Sums of squares for a spin-½ chain with XYY, XX and Z terms

Each site n ∈ ℤ has a spin ½, with Pauli matrices Xₙ, Yₙ, Zₙ, and

H = Σₙ [XₙYₙ₊₁Yₙ₊₂ + 0.5 XₙXₙ₊₁ + 2 Zₙ].

Bound the ground-state energy per site, e, by writing H as a constant plus squares.

Bounds are rounded outwards (lower ones down, upper ones up), but values after ≈ are rounded to the nearest. Gaps come from the printed numbers.

Term by term, e ≥ −3.5. Anticommuting terms do better, with a term shared among its translates where that helps: (0.5X₁Y₂Y₃ + 0.5X₃Y₄Y₅ + 0.5X₃X₄ + 2Z₃)² = 4.75, so e ≥ −√4.75 ≥ −2.180.

A square A†A has a nonnegative mean, and a Pauli string's lies in [−1, 1]. Write ≃ for equality once summed over translates.
A = 9 + 8Z₃ + 2X₃X₄ + 2X₁Y₂Y₃ + 2X₃Y₄Y₅ has A†A = 157 + 144Z₃ + 36X₃X₄ + 36X₁Y₂Y₃ + 36X₃Y₄Y₅ ≃ 157 + 144Z₁ + 36X₁X₂ + 72X₁Y₂Y₃.
The summand of H is then ≃ (1/72) A†A − 157/72, so e ≥ −157/72 ≈ −2.1806. That does no better than the anticommuting sets.

Matrix-product states of bond dimension χ give e ≤ −2.082 (χ = 2), −2.11307 (χ = 4) and −2.11309 (χ = 8 to 32). The best product state found has −2.00000, which puts the correlation energy at about 0.11309. Gaps to −2.11309 below are fractions of that.

A semidefinite program finds the best squares built from all strings, of limited length, in a window of sites, with leftover terms of H bounded by their size:

most factors | most sites spanned | window | strings | e ≥ | gap | time
1 | 1 | 4 | 13 | −3.033 | 813% | 0.02 s
1 | 1 | 12 | 37 | −3.032 | 813% | 0.03 s
2 | 2 | 4 | 40 | −2.130 | 15% | 0.04 s
2 | 2 | 10 | 112 | −2.1176 | 4.0% | 0.5 s
2 | 3 | 6 | 100 | −2.1145 | 1.2% | 0.3 s
3 | 3 | 4 | 112 | −2.1181 | 4.4% | 0.2 s
3 | 3 | 6 | 208 | −2.11399 | 0.80% | 3 s
2 | 3 | 10 | 184 | −2.11378 | 0.61% | 3 s

So −2.11378 ≤ e ≤ −2.11309. The lower bound comes from the row (2, 3, 10), by a separate certificate that is not printed. The row (2, 3, 6) falls from −2.1145 to −2.1162 when the squares may not use XₙYₙ₊₁ anywhere, −2.11581 without Yₙ, −2.1157 without Xₙ, −2.1157 without YₙYₙ₊₁, −2.1152 without YₙXₙ₊₁, −2.1152 without XₙXₙ₊₁, −2.1148 without ZₙXₙ₊₁ and −2.1147 without ZₙYₙ₊₁. Other strings, which it uses no more than these, were not tested.

uncertified mean | best row's optimum | trial state
XₙYₙ₊₁Yₙ₊₂ | −0.161 | −0.158
XₙXₙ₊₁ | −0.130 | −0.130
Zₙ | −0.944 | −0.945